Bounds on the lowest ²B₂ and ⁴B₂ levels of three electrons on three charges 5/4 (isosceles triangle with apex angle 90°, R = 2.5 bohr)

Three electrons move in the continuum around fixed point charges: X(1) and X(3) are each a distance R from X(2), at an angle of 90°, where R = 2.5. In atomic units Ĥ = h₁ + h₂ + h₃ + 1/r₁₂ + 1/r₁₃ + 1/r₂₃, with h = −∇²/2 − (5/4)/r_X(1) − (5/4)/r_X(2) − (5/4)/r_X(3). Energies omit the Coulomb energy among the centres, 2·(25/16)/2.5 + (25/16)/3.536 ≈ 1.692. The point group is C2v, with X(1) at (0, 1.77, −0.59), X(2) at (0, 0, 1.18) and X(3) at (0, −1.77, −0.59). In each of the sectors ²B₂ (transforming like y) and ⁴B₂, the levels are E₀ ≤ E₁ ≤ …, with each multiplet counted once. Enclose E₀.

Bounds are rounded outwards (lower ones and ρ down, upper ones up). Percentage gaps come from the printed numbers.

The simplest bound unites the centres. With the hydrogen-like g_A = −∇²/2 − 3.75/r_A, h = (1/3)g_X(1) + (1/3)g_X(2) + (1/3)g_X(3), so dropping the repulsion and filling each g's shells gives at least −15.8203125 for doublets (1s² 2s) and −10.546875 for quartets (1s 2s 2p). The states of h below −0.355 are counted by the eigenvalues above 1 of its Birman–Schwinger kernel. Expanding that in 1518 Sturmians, with a bound on the rest, shows that eigenvalue number 29 is at most 0.964, so there are only 28: 12×a₁ + 7×b₂ + 6×b₁ + 3×a₂. Gaussian orbitals |i⟩ approximate those, and 2×b₁ + 5×a₁ + 3×b₂ + a₂ more allow for correlation. Bounds on their residuals prove h ≥ Σ eᵢ|i⟩⟨i| − 0.355(1 − P), where P projects on all 39. These are the main ones used below, with their radius about the centre of charge, their mean inverse distance from each kind of centre (which shows where they sit) and their e:

orbital | √⟨r²⟩ | ⟨1/r_X(1)⟩ | ⟨1/r_X(2)⟩ | e
1a₁ | 1.67 | 0.56 | 0.95 | −1.8971
1b₂ | 2.17 | 0.82 | 0.42 | −1.5792
2a₁ | 2.08 | 0.63 | 0.85 | −1.4640
1b₁ | 2.57 | 0.38 | 0.45 | −1.0066
3a₁ | 2.9 | 0.44 | 0.40 | −0.9084
2b₂ | 3.1 | 0.39 | 0.44 | −0.8100
4a₁ | 3.6 | 0.34 | 0.34 | −0.7919
1a₂ | 3.4 | 0.35 | 0.32 | −0.7151

Without repulsion a configuration has its bare energy, the sum of its e. Bazley's projection restores part of the repulsion: by Cauchy–Schwarz, 1/r₁₂ is at least the operator that is (Q r₁₂ Q)⁻¹ on a set Q of orbital pairs and 0 elsewhere. One use of it is to split Ĥ into pairs, as half the sum of hᵢ + hⱼ + 2/rᵢⱼ. Each term is then above −2.803 (³B₂) as a triplet and −2.880 (¹A₁) as a singlet. That gives (3/4)(−2.803 − 2.880) ≥ −4.263 for doublets, which have on average 3/2 pairs of each kind, and (3/2)(−2.803) ≥ −4.205 for quartets, whose three pairs are all triplets. With the three projected repulsions kept together, a state with an electron outside P is only known to lie above the other two electrons' bound plus that electron's −0.355. That is a ceiling on the bounds, at −3.280 − 0.355 = −3.635 for doublets and −3.126 − 0.355 = −3.481 for quartets. With all pairs in Q, the sectors with the lowest bounds are:

sector | lowest configuration | bare | configurations | E₀ ≥
²B₂ | (1a₁)² 1b₂ | −1.8971 − 1.8971 − 1.5792 = −5.3734 | 5108 | −4.090
²A₁ | (1a₁)² 2a₁ | −1.8971 − 1.8971 − 1.4640 = −5.2582 | 5332 | −3.975
²B₁ | (1a₁)² 1b₁ | −1.8971 − 1.8971 − 1.0066 = −4.8008 | 4768 | ceiling
²A₂ | (1a₁)² 1a₂ | −1.8971 − 1.8971 − 0.7151 = −4.5093 | 4552 | ceiling
⁴B₂ | 1a₁ 1b₂ 2a₁ | −1.8971 − 1.5792 − 1.4640 = −4.9403 | 2364 | −3.887
⁴A₂ | 1a₁ 1b₂ 1b₁ | −1.8971 − 1.5792 − 1.0066 = −4.4829 | 2200 | ceiling
⁴B₁ | 1a₁ 2a₁ 1b₁ | −1.8971 − 1.4640 − 1.0066 = −4.3677 | 2232 | ceiling
⁴A₁ | 1a₁ 1b₂ 2b₂ | −1.8971 − 1.5792 − 0.8100 = −4.2863 | 2343 | ceiling

The next bare energies in ²B₂ are 1a₁ 1b₂ 2a₁ at −4.9403, (1a₁)² 2b₂ at −4.6042 and 1b₂ (2a₁)² at −4.5072. The next bare energies in ⁴B₂ are 1a₁ 1b₂ 3a₁ at −4.3847, 1a₁ 1b₂ 4a₁ at −4.2682 and 1a₁ 2a₁ 2b₂ at −4.1711. With Q limited to pairs of the lowest orbitals (38 s in all), the ceiling and the first two levels' bounds are:

orbitals | ²B₂ ceiling | E₀ ≥ | E₁ ≥ | ⁴B₂ ceiling | E₀ ≥ | E₁ ≥
2 | −3.717 | −4.612 | −4.508 | −3.717 | −4.612 | −4.172
3 | −3.662 | −4.147 | −4.117 | −3.501 | −4.055 | −3.939
4 | −3.660 | −4.145 | −4.116 | −3.501 | −4.055 | −3.939
6 | −3.655 | −4.133 | −3.963 | −3.494 | −3.931 | −3.926
9 | −3.650 | −4.126 | −3.958 | −3.493 | −3.921 | −3.764
13 | −3.648 | −4.120 | −3.782 | −3.490 | −3.914 | −3.644
28 | −3.646 | −4.113 | −3.670 | −3.488 | −3.907 | ceiling
33 | −3.640 | −4.103 | −3.653 | −3.484 | −3.897 | ceiling
39 | −3.635 | −4.090 | −3.638 | −3.481 | −3.887 | ceiling

For a normalized ψ of K symmetrized correlated Gaussians, λ = ⟨Ĥ⟩ is an upper bound and r = (Ĥ − λ)ψ is the residual. If λ < ρ ≤ E₁, then (Ĥ − E₀)(Ĥ − ρ) ≥ 0, which gives Temple's E₀ ≥ λ − ‖r‖²/(ρ − λ). Even with half its kinetic energy, h is certified to stay above −2.8. So with T the electrons' kinetic energy and any s > 0, Ĥ + c ≥ (T + s)/2 for c = 8.4 + s/2. Dividing the product by Ĥ + c discounts the residual's short wavelengths, and gives the weighted bound E₀ ≥ λ − μ(ρ + c)/(ρ − λ) for a certified μ ≥ 2⟨r|(T + s)⁻¹|r⟩. Both norms are rounded up far enough to cover the rounding of λ.

²B₂ has ρ = −3.638, s = 2 and c = 9.4:

K | λ | ‖r‖² | μ | Temple's bound | weighted bound | seconds
2 | −3.870 | 2.15 | 0.282 | −13.14 | −10.874 | 0.2
4 | −3.975 | 1.90 | 0.141 | −9.62 | −6.386 | 0.4
8 | −4.028 | 1.48 | 0.0614 | −7.83 | −4.936 | 0.9
16 | −4.051 | 1.02 | 0.0269 | −6.53 | −4.427 | 2.2
32 | −4.062 | 0.683 | 0.0109 | −5.68 | −4.211 | 6.1
64 | −4.0665 | 0.359 | 0.00315 | −4.905 | −4.1089 | 23
128 | −4.0676 | 0.216 | 0.000880 | −4.571 | −4.0795 | 77

In the last row ρ − λ = 0.4296, so the weighted bound subtracts 0.000880·5.762/0.4296 ≤ 0.0119.

⁴B₂ has ρ = −3.481, s = 2 and c = 9.4:

K | λ | ‖r‖² | μ | Temple's bound | weighted bound | seconds
2 | −3.719 | 2.32 | 0.218 | −13.47 | −9.141 | 0.1
4 | −3.827 | 1.72 | 0.0743 | −8.80 | −5.099 | 0.3
8 | −3.856 | 1.25 | 0.0297 | −7.19 | −4.325 | 0.7
16 | −3.870 | 0.909 | 0.0125 | −6.21 | −4.061 | 1.7
32 | −3.8753 | 0.504 | 0.00349 | −5.16 | −3.9277 | 5.8
64 | −3.8766 | 0.263 | 0.000970 | −4.542 | −3.8912 | 20
128 | −3.87701 | 0.131 | 0.000211 | −4.208 | −3.88017 | 77

In the last row ρ − λ = 0.39601, so the weighted bound subtracts 0.000211·5.919/0.39601 ≤ 0.00316.

Here are the lower bounds together. In brackets is each one's gap to the best upper bound, relative to the ionization energy (the ion's ground energy, from a separate trial function, less this level's upper bound: −3.269 + 4.067 = 0.798 for ²B₂) and the mean electron repulsion (1.010 for ⁴B₂).

method | ²B₂ | ⁴B₂
united centres | −15.821 (1473%) | −10.547 (660%)
bare | −5.3734 (164%) | −4.9403 (105%)
pairs | −4.263 (24%) | −4.205 (32%)
Bazley, 39 orbitals | −4.090 (2.8%) | −3.887 (0.99%)
Temple | −4.571 (63%) | −4.208 (33%)
weighted | −4.0795 (1.5%) | −3.88017 (0.31%)
E₀ ∈ | [−4.0795, −4.0676] | [−3.88017, −3.87701]

⁴B₂ − ²B₂ is in [0.18743, 0.20249], and the first row whose bound on ⁴B₂ proves that order is "Bazley, 39 orbitals". Adding at most 1.692 for the centres puts ²B₂ below −2.375, at least 0.031 below separated centres with one 1s electron on a charge 5/4, one 1s electron on another charge 5/4 and one 1s electron on another charge 5/4 (−25/32 − 25/32 − 25/32 = −2.34375), which is not the only way to break up. Adding at least 1.691 for the centres puts ⁴B₂ above −2.190, at least 0.153 above separated centres with one 1s electron on a charge 5/4, one 1s electron on another charge 5/4 and one 1s electron on another charge 5/4. The lowest doublet is ²B₂, as the same methods give ²A₁ ≥ −3.975 and at least −3.635 in every other sector. The lowest quartet is ⁴B₂, as the same methods give at least −3.481 in every other sector. The last trial functions have these means, which are not bounds (Σ runs over the electrons or their pairs, and equivalent centres are averaged):

state | kinetic energy | r₁₂ | Σ1/rᵢⱼ | Σ1/r_X(1) | Σ1/r_X(2)
²B₂ | 2.175 | 3.10 | 1.151 | 1.945 | 2.025
⁴B₂ | 2.642 | 3.33 | 1.010 | 1.961 | 2.102